Four pairs in 12 levels of a triaxial oscillator, with a repulsion that is offset near the Fermi level

A grain has 12 twofold levels at ε₁, …, ε₁₂ = 0, 2.5, 3.2, 3.9, 4.6, 5.7, 6.4, 7.1, 9.6, 10.3, 10.3, 11. With b_i† creating a pair in level i and n_i = b_i†b_i = 0 or 1, H = Σ 2ε_i n_i − Σ G_ij b_i†b_j, where G_ij = 0 if both i and j lie in 2…7, and −1.6 otherwise. Bound the lowest energy E of 8 electrons that are all paired (495 states).

Bounds are rounded outwards (lower ones down, upper ones up). Gaps come from the printed numbers.

The best single filling of four levels gives E ≤ 19.2 + 1.6 = 20.8. Second-order perturbation theory lowers that by 1.6²/7.6 + 1.6²/8 + 1.6²/9.4 + 1.6²/9.8 + … (23 terms) ≈ 4.297, to 16.503, which the bounds below show to be over E. ⟨H⟩ is linear in the positive matrix P_ij = ⟨b_i†b_j⟩ of trace 4, and a single pair's energies are ≥ −0.29, 4.54, 5.94, 7.37, …, so E ≥ 4·(−0.29) = −1.16. Yang's cap of 4·9/12 = 3 on P's eigenvalues gives E ≥ 3·(−0.29) + 1·4.54 ≥ 3.67.

Projected BCS gives E ≤ 16.894 and diagonalization gives E ≤ 15.979, a gain of 4.821 on the single filling, and gaps are shares of that. Minimizing ⟨H⟩ under more and more conditions that every state obeys (⪰ 0 marks a Gram matrix) gives lower bounds:
(1) P ⪰ 0, ⟨n_i⟩ ≤ 1 and Σ⟨n_i⟩ = 4 (78 moments, 20 ms): E ≥ 5.076, gap 226%. This optimum has |P(1,2)| = 1.00, above √((1 − ⟨n₁⟩)(1 − ⟨n₂⟩)) = √((1 − 1.00)(1 − 1.00)), which (2) forbids.
(2) Holes, ⟨b_i b_j†⟩ ⪰ 0 (78 moments, 20 ms): E ≥ 12.709, gap 68%.
(3) Positive density matrices for all 66 sets of two levels (144 moments, 0.1 s): E ≥ 12.709, no gain to these digits.
(4) ⟨n_i n_j⟩ ⪰ 0 and Σ_j ⟨n_i n_j⟩ = 4⟨n_i⟩ (144 moments, 0.1 s): E ≥ 15.401, gap 12%.
(5) The 24 matrices ⟨m b_i†b_j + (1 − m) b_j b_i†⟩ ⪰ 0, with m = n_k or 1 − n_k and i, j ≠ k (144 moments, 0.2 s): E ≥ 15.401, no gain to these digits.
(6) Both halves of (5) separately, with Σ_(k≠i,j) ⟨n_k b_i†b_j⟩ = 3 P_ij for i ≠ j (804 moments, 0.8 s): E ≥ 15.572, gap 8.4%.
At (5), dropping (2) gives 15.287, (3) gives 13.269 and (4) gives 14.713.

Some of the moments at some of these optima (uncertified), beside the trial states':
optimum | (1) | (2) | (4) | (6) | projected BCS | diagonalization
⟨n₁⟩ | 1.00 | 0.63 | 0.86 | 0.85 | 0.90 | 0.89
⟨n₂⟩ | 1.00 | 0.50 | 0.84 | 0.83 | 0.82 | 0.84
⟨n₃⟩ | 0.88 | 0.50 | 0.77 | 0.75 | 0.74 | 0.77
⟨n₄⟩ | 0.43 | 0.50 | 0.62 | 0.61 | 0.61 | 0.63
⟨n₅⟩ | 0.26 | 0.50 | 0.35 | 0.37 | 0.40 | 0.36
⟨n₆⟩ | 0.14 | 0.50 | 0.17 | 0.19 | 0.19 | 0.17
⟨n₇⟩ | 0.10 | 0.38 | 0.12 | 0.13 | 0.13 | 0.11
⟨n₈⟩ | 0.07 | 0.24 | 0.12 | 0.11 | 0.09 | 0.10
⟨n₁₂⟩ | 0.02 | 0.05 | 0.03 | 0.03 | 0.03 | 0.03
P(4,1) | −0.66 | −0.43 | −0.17 | −0.19 | −0.17 | −0.16
P(4,3) | 0.62 | 0.50 | 0.22 | 0.23 | 0.25 | 0.22
P(4,5) | 0.34 | 0.50 | 0.36 | 0.34 | 0.30 | 0.31
P(4,6) | 0.25 | 0.50 | 0.23 | 0.24 | 0.24 | 0.23
P(4,12) | −0.10 | −0.16 | −0.10 | −0.10 | −0.10 | −0.10
P's top eigenvalue | 4.00 | 3.76 | 1.99 | 2.02 | 1.98 | 1.88

So E is 15.572 to 15.979, with the lower bound from step (6), whose own certificate isn't printed. Other sectors are bounded by separate runs of step (6) and of the trial states. With levels 4 and 5 blocked by single electrons (energy 3.9 + 4.6) and three pairs in the rest, the total is 19.223 to 19.269. Breaking that pair changes the energy by 3.244 to 3.697, against 0.7 without interaction. With levels 3 and 5 blocked by single electrons (energy 3.2 + 4.6) and three pairs in the rest, the total is 19.746 to 19.810. Breaking that pair changes the energy by 3.767 to 4.238, against 1.4 without interaction.